Is there a gap in a qubit chain with the move 101 ↔ 110?

Each site of an infinite chain has the states |0⟩, |1⟩, and H = Σhᵢ, where hᵢ acts on 3 consecutive sites as 2P₁ + P₂, with orthogonal projectors on
P₁: 2|101⟩ − 3|110⟩
P₂: |000⟩
Bound Δ, the infimum of the positive spectrum over all finite defects and domain walls between zero-energy states.

All bounds are rounded outwards (lower ones down, upper ones up). The percentage width comes from the printed bounds.

The moves conserve the count N(1). Up to period 3, the repeating patterns on which no term acts are 1 and 001.

Upper bounds. H maps a finite defect in such patterns only to other shapes and positions of it, and any positive level among these is at least Δ (z is the Bloch phase per step, tried at ±1). A search of hundreds of defects for low levels gave these examples:
- …010010 1000 111… and …001001 10000 111… form a closed class, which stays in place. On it 13H = [[21,−12], [−12,44]]. Here the lowest level is (65 − √1105)/26 ≤ 1.222.
- …010010 100 111… and …001001 1000 111… form a closed class, which stays in place. On it 13H = [[8,−12], [−12,31]]. Here the lowest level is (39 − √1105)/26 ≤ 0.2215.
- …111 0 111… only hops, in steps of 1. On it 13H = 26 − 12z − 12z⁻¹. At z = 1 this is 2/13.
- …010010 1010 111… reaches more than 1000 shapes. Keeping 3, 10, 40, 200, 1000 of them, always adding the narrowest neighbour (widths up to 5, 6, 8, 12, 20), and minimizing ⟨H²⟩/⟨H⟩, which ignores zero modes, gives Δ ≤ 2.01, 0.579, 0.268, 0.0418, 0.01074.

On 4 sites, h₁+h₂ splits the strings on which it acts into connected classes:
0000: 2
0001 (and 1 more with this spectrum): 1
0101 0110 (and 1 more with this spectrum): [[8,−12], [−12,18]]/13, eigenvalues 0, 2
1011 1101 1110: [[8,−12,0], [−12,26,−12], [0,−12,18]]/13, eigenvalues 0, 14/13, 38/13

On 5 sites, h₁+h₂+h₃ has these classes:
00000: 3
00001 (and 1 more with this spectrum): 2
00010 (and 3 more with this spectrum): 1
00101 00110 (and 1 more with this spectrum): [[8,−12], [−12,18]]/13, eigenvalues 0, 2
01011 01101 01110: [[8,−12,0], [−12,26,−12], [0,−12,18]]/13, eigenvalues 0, 14/13, 38/13
10100 11000: [[8,−12], [−12,31]]/13, characteristic polynomial 13x² − 39x + 8, eigenvalues (39 − √1105)/26, (39 + √1105)/26
10101 10110 11001 11010 11100: [[16,−12,−12,0,0], [−12,26,0,−12,0], [−12,0,18,0,0], [0,−12,0,26,−12], [0,0,0,−12,18]]/13, eigenvalues 0, 0.616, 1.59, 2.41, 3.38
10111 11011 11101 11110: [[8,−12,0,0], [−12,26,−12,0], [0,−12,26,−12], [0,0,−12,18]]/13, characteristic polynomial x(x − 2)(169x² − 676x + 388), eigenvalues 0, (26 − 12√2)/13, 2, (26 + 12√2)/13

Lower bounds. Let εₘ be the least nonzero level of m consecutive terms with open ends. Terms more than 2 apart commute, so their products are ≥ 0, and ‖h‖ ≤ 2. Squaring the block and adding its translates, as Knabe did, then gives Δ ≥ (mεₘ − 2² × 2)/(m − 2), which no length below makes positive. More flexibly, a semidefinite program makes Σᵢⱼhᵢhⱼ/(m − |i − j|) − γΣhᵢ/m + Y⊗1 − 1⊗Y ≥ 0 on the block, where Y acts on the excited states of m − 1 terms, within each class of strings that they connect. Over all translates Y cancels and only distant products are missing, so H² ≥ γH and Δ ≥ γ.
m | largest matrix | εₘ ≥ | in the class of | unknowns in Y | γ | seconds
3 | 5 | 0.2214 | 10100 | 8 | fails (≈ −0.72) | 0.04
4 | 9 | 0.0201 | 101010 | 31 | fails (≈ −0.40) | 0.06
5 | 14 | 0.0140 | 1010101 | 107 | fails (≈ −0.091) | 0.1
6 | 28 | 0.0120 | 10101011 | 366 | fails (≈ −0.020) | 0.3
7 | 48 | 0.0112 | 101010111 | 1200 | 0.00821 | 3
8 | 90 | 0.0109 | 1010101111 | 4036 | 0.01061 | 22
9 | 165 | 0.0107 | 10101011111 | – | not run | 0.5

What mattered at m = 7. Each version of that inequality is limited by a worst block state (uncertified), whose products at distance 0, 1, … add up to about the best γ, in units of its energy. With Y = 0 it has 14, 32, 10, 38, 5, 1, <1% of its energy on successive terms, whereas Y forces equal shares.
version | % of its energy in the leading parts of h | products by distance | γ
Y = 0 | P₁: 58, P₂: 42 | 1.582, −0.510, −1.587, 0.005, 0.005, 0.0002, ≈0 | none
no products beyond distance 2 | P₁: 89, P₂: 11 | 1.893, −0.565, −1.558 | none
full | P₁: 56, P₂: 44 | 1.5598, −0.4257, −1.1516, 0.0107, 0.0109, 0.0034, 0.0006 | 0.00821

So 0.01061 ≤ Δ ≤ 0.01074, a width of 1.2% of the upper bound.